Cutting a C₁₄H₁₄ hydrocarbon with one hexagon into fragments: lower bounds in the Hubbard model

The molecule is C₁₄H₁₄, with the SMILES C=CC=CC1=CC(=CC=C)C=CC1=C. Its 14 carbons, numbered in that order, have one π orbital each, and the 14 bonds are 1–2–…–10, 11–12–13–14, 5–13 and 7–11. The Hamiltonian is H = −t Σ hᵢⱼ + U Σ nᵢ↑nᵢ↓, where hᵢⱼ = Σσ (c†ᵢσ cⱼσ + h.c.) hops along a bond. Here t = 1 and U = 12, so energies are in units of t.

We bound E₀, the lowest energy of this finite lattice model with 14 π electrons, using interacting pieces of at most six atoms.

Bounds are rounded outwards (lower ones down, upper ones up, after a tiny safety margin that can shift even round values). Gaps and percentages come from the printed numbers.

From above, the best determinant found, which breaks spin symmetry with |n↑ − n↓| up to 0.99, gives −2.313 and a matrix-product state of bond dimension 200 gives E₀ ≤ −3.134, with a hopping energy of −6.11. For a lower bound, put xᵢ = nᵢ − 1 and qᵢ = xᵢ²/2. Since Σxᵢ = 0, the on-site terms equal 12Σqᵢ. If H is cut into pieces, E₀ is at least the sum of their lowest eigenvalues, each taken over all electron numbers N and spins S (Anderson's bound).

Start with the bonds. Each term is shared equally among those of the 14 pieces that contain it. Like pieces share a row.

piece | how many | N, S | energy ≥
−h₁₂ + 12q₁ + 6q₂ | 2 | 2, 0 | −0.4244290
−h₂₃ + 6(q₂ + q₃) | 4 | 2, 0 | −0.6055513
−h₄₅ + 6q₄ + 4q₅ | 6 | 2, 0 | −0.7015622
−h₅,₁₃ + 4(q₅ + q₁₃) | 1 | 2, 0 | −0.8284272
−h₁₃,₁₄ + 4q₁₃ + 12q₁₄ | 1 | 2, 0 | −0.4721360

So E₀ ≥ −2×0.4244290 − 4×0.6055513 − 6×0.7015622 − 0.8284272 − 0.4721360 = −8.7809996. The pieces' ground states disagree: ⟨q₁₃⟩ is 0.026 in {13, 14} but 0.073 in {5, 13} (the trial state has 0.024). Moving a little of a term to the piece where it contributes the higher energy raises the sum.

The next table tunes the shares, then adds a free-electron piece that spans the whole graph (its minimum is −Σ|one-electron levels|), and then lets overlapping pieces trade terms Sᵢ·Sⱼ, xᵢxⱼ and longer hops that cancel in the sum. A piece that lies inside a larger one is dropped. A linking piece is a bond that those rings miss, with its neighbours if that makes at most six.

pieces | how many | atoms in each | equal | tuned | free piece | trades | gap/hopping energy | seconds
bonds | 14 | 2 | −8.781 | −8.478 | −8.478 | −8.478 | 87% | 2.3
stars (an atom and its neighbours) | 11 | 3–4 | −4.876 | −3.654 | −3.654 | −3.592 | 7.5% | 6.4
connected triples | 17 | 3 | −5.319 | −4.232 | −4.232 | −4.155 | 17% | 9.2
hexagons with linking pieces | 7 | 4–6 | −4.630 | −3.421 | −3.421 | −3.345 | 3.5% | 14
connected sets of four | 23 | 4 | −5.108 | −3.528 | −3.528 | −3.405 | 4.4% | 28
bonds with all their neighbours | 11 | 4–6 | −4.592 | −3.379 | −3.379 | −3.318 | 3.0% | 31

For the bonds with all their neighbours, the three steps remove 83%, 0% and 4% of the equal shares' gap.

Here is a whole certificate on the bonds with all their neighbours, with the shares from the column “tuned” rounded. A piece's slack is its mean in the trial state less its bound.

piece | copies | N, S | energy ≥ | slack
−h₁₂ − 0.95h₂₃ − 0.42h₃₄ + 12q₁ + 11.93q₂ + 10.26q₃ − 0.16q₄ | 1 | 3, 1/2 or 5, 1/2 | −0.596 | 0.015
−0.05h₂₃ − 0.13h₃₄ − 0.07h₄₅ + 0.07q₂ + 1.31q₃ + 1.76q₄ − 0.01q₅ | 1 | 4, 0 | −0.061 | 0.006
−0.45h₃₄ − 0.75h₄₅ − 0.39h₅₆ − 0.3h₅,₁₃ + 0.43q₃ + 10.11q₄ + 7.93q₅ + 0.92q₆ − 0.03q₁₃ | 1 | 5, 1/2 | −0.449 | 0.053
−0.15h₄₅ − 0.31h₅₆ − 0.14(h₅,₁₃ + h₆₇) + 0.26q₄ + 3.51q₅ + 3.69q₆ − 0.04q₇ + 0.13q₁₃ | 1 | 4, 1 or 6, 1 | −0.172 | 0.026
−0.03(h₄₅ + h₅₆) − 0.07h₅,₁₃ − 0.04h₁₂,₁₃ − 0.08h₁₃,₁₄ + 0.03q₄ + 0.7q₅ + 0.05q₆ + 0.93q₁₃ + 1.1q₁₄ | 1 | 6, 0 | −0.057 | 0.005
−0.27h₅₆ − 0.55h₆₇ − 0.28h₇₈ − 0.25h₇,₁₁ − 0.08q₅ + 6.9q₆ + 5.55q₇ + 0.68q₈ + 0.36q₁₁ | 1 | 4, 1 or 6, 1 | −0.326 | 0.043
−0.49h₅,₁₃ − 0.46h₁₁,₁₂ − 0.92(h₁₂,₁₃ + h₁₃,₁₄) − 0.05q₅ + 0.31q₁₁ + 10.75q₁₂ + 10.92q₁₃ + 10.9q₁₄ | 1 | 5, 1/2 | −0.653 | 0.025
0.03q₇ + 0.04q₈ | 1 | 2, 0 or 2, 1 | −0.001 | 0.002
−0.31h₆₇ − 0.32h₇₈ − 0.68h₇,₁₁ − 0.42h₁₁,₁₂ + 0.44q₆ + 6.6q₇ + 0.77q₈ + 9.66q₁₁ + 0.11q₁₂ | 1 | 5, 1/2 | −0.417 | 0.046
−0.4h₇₈ − (h₈₉ + h₉,₁₀) − 0.13q₇ + 10.51q₈ + 12(q₉ + q₁₀) | 1 | 4, 0 | −0.600 | 0.027
−0.07h₇,₁₁ − 0.12h₁₁,₁₂ − 0.04h₁₂,₁₃ − 0.01q₇ + 1.67q₁₁ + 1.14q₁₂ + 0.05q₁₃ | 1 | 4, 0 | −0.057 | 0.006

So E₀ ≥ −0.596 − 0.061 − 0.449 − 0.172 − 0.057 − 0.326 − 0.653 − 0.001 − 0.417 − 0.600 − 0.057 = −3.389. The slacks add up to 0.254, which is this certificate's gap up to rounding, and 21% of that lies in the piece on {3, 4, 5, 6, 13}. The best entry in the table of all the cuts gives −3.318 ≤ E₀ ≤ −3.134.